Barta's bound for the Heisenberg model on a 14-site fragment of the simple cubic lattice

For 14 spins 1/2, H = Σ Sᵢ·Sⱼ over 19 bonds: the path 3–4–…–7, the path 8–9–…–12, 1–2, 1–5, 2–10, 3–8, 4–9, 5–10, 5–13, 6–11, 7–12, 10–14, 13–14. Bound the lowest energy E with total Sᶻ = 0, and the step from E to the lowest energy with Sᶻ = 1.

Bounds are rounded outwards (lower ones down, upper ones up) unless marked “about”. Errors and the step's range come from the printed bounds.

Rotating the sublattice {1,4,6,8,10,12,13} by π about z (Marshall) makes every exchange element −1/2, so E ≥ min Hψ/ψ for any ψ > 0 on the 3432 configurations with 7 spins down. By Lieb–Mattis the ground state has spin (7 − 7)/2 = 0, so E is its energy. If a counts antiparallel bonds, ψ = 1 has Hψ/ψ = 4.75 − a. As a is at most 19 and averages 19×2×7×7/(14×13) = 133/13, −14.25 ≤ E ≤ −5.480.

Take ψ = tᵃ with t = 1.26. Exchanging an antiparallel bond's spins adds −½t^(the change in a) to the diagonal energy. The worst configuration at each a:
a | configurations | down spins of the worst | Hψ/ψ
19 | 2 | {1,4,6,8,10,12,13} | −4.75 − ½(4t⁻² + 4t⁻³ + 2t⁻⁴ + 4t⁻⁵ + 4t⁻⁶ + t⁻⁸) ≥ −8.615
17 | 12 | {1,4,7,8,10,11,13} | −3.75 − ½(1 + 2t⁻¹ + 4t⁻² + 6t⁻³ + 4t⁻⁴) ≥ −8.597
16 | 8 | {1,4,6,8,10,11,13} | −3.25 − ½(t³ + t + 3t⁻² + 4t⁻³ + 3t⁻⁴ + 2t⁻⁵ + 2t⁻⁶) ≥ −7.985
15 | 54 | {1,3,7,9,10,11,13} | −2.75 − ½(3 + 8t⁻¹ + 4t⁻²) ≥ −8.685
14 | 112 | {1,3,5,7,9,10,11} | −2.25 − ½(t³ + 2t + 1 + 2t⁻¹ + 6t⁻² + 2t⁻³) ≥ −8.194
13 | 256 | {2,3,7,9,10,11,13} | −1.75 − ½(t⁴ + t² + 2t + 2 + 4t⁻¹ + 3t⁻²) ≥ −8.597
12 | 424 | {2,4,5,6,8,11,13} | −1.25 − ½(t³ + 2t² + 2t + 2 + 3t⁻¹ + 2t⁻²) ≥ −7.919
11 | 578 | {1,4,5,6,8,12,13} | −0.75 − ½(t⁸ + 2t² + 2 + 4t⁻¹ + 2t⁻²) ≥ −8.732
10 | 720 | {1,4,5,6,8,11,13} | −0.25 − ½(t⁶ + t³ + 3t² + t + 1 + 2t⁻¹ + t⁻²) ≥ −7.871
9 | 648 | {1,4…8,13} | 0.25 − ½(t⁸ + t⁴ + 3t² + 1 + 2t⁻¹ + t⁻²) ≥ −8.177
8 | 352 | {1,3,5,6,7,8,13} | 0.75 − ½(t⁶ + t⁴ + t³ + 4t² + t) ≥ −7.317
7 | 166 | {1,3…7,13} | 1.25 − ½(t⁸ + 2t⁴ + 4t²) ≥ −7.623
6 | 80 | {1,3,4,7,8,9,12} | 1.75 − ½(t⁶ + t⁴ + 2t³ + t + 1) ≥ −4.642
5 | 20 | {1,3,4,5,8,9,13} | 2.25 − ½(3t⁴ + 2t²) ≥ −3.119
So E ≥ −8.732. Raising t worsens the row a = 11, and lowering it a = 15. Numerically, those values of a hold 6.8% and 14% of the true state's weight.

For comparison, H is the sum of the stars of 2, 3 and 5 bonds around {1,4,6,8,10,12,13}, with the minima −(2 + 2)/4, −(3 + 2)/4 and −(5 + 2)/4, so E ≥ −4×1 − 2×1.25 − 1.75 = −8.25.

The eigenvector certifies −7.62956 ≤ E ≤ −7.62955. Barta's and Rayleigh's bounds, each optimized, with parameters counted after symmetry and errors relative to that upper end:
  tᵃ (1 parameter): −8.693 (14%) and −7.084 (7.2%)
  a factor per bond (7 parameters): −8.143 (6.7%) and −7.360 (3.5%)
  + pairs at distance 2 (14 parameters, 0.1 s): −7.886 (3.4%) and −7.612 (0.23%)
  + all pairs (20 parameters): −7.848 (2.9%) and −7.615 (0.19%)
Rayleigh's best t is about 1.437, and at its unrounded value Barta's bound is about −16.3.

With 6 spins down, such functions give [−7.286, −6.988]. So by them alone the singlet–triplet gap lies between −7.286 + 7.615 = 0.329 and −6.988 + 7.848 = 0.86. That sector's eigenvector certifies [−7.01314, −7.01313], and the two eigenvectors narrow the difference to [0.61641, 0.61643].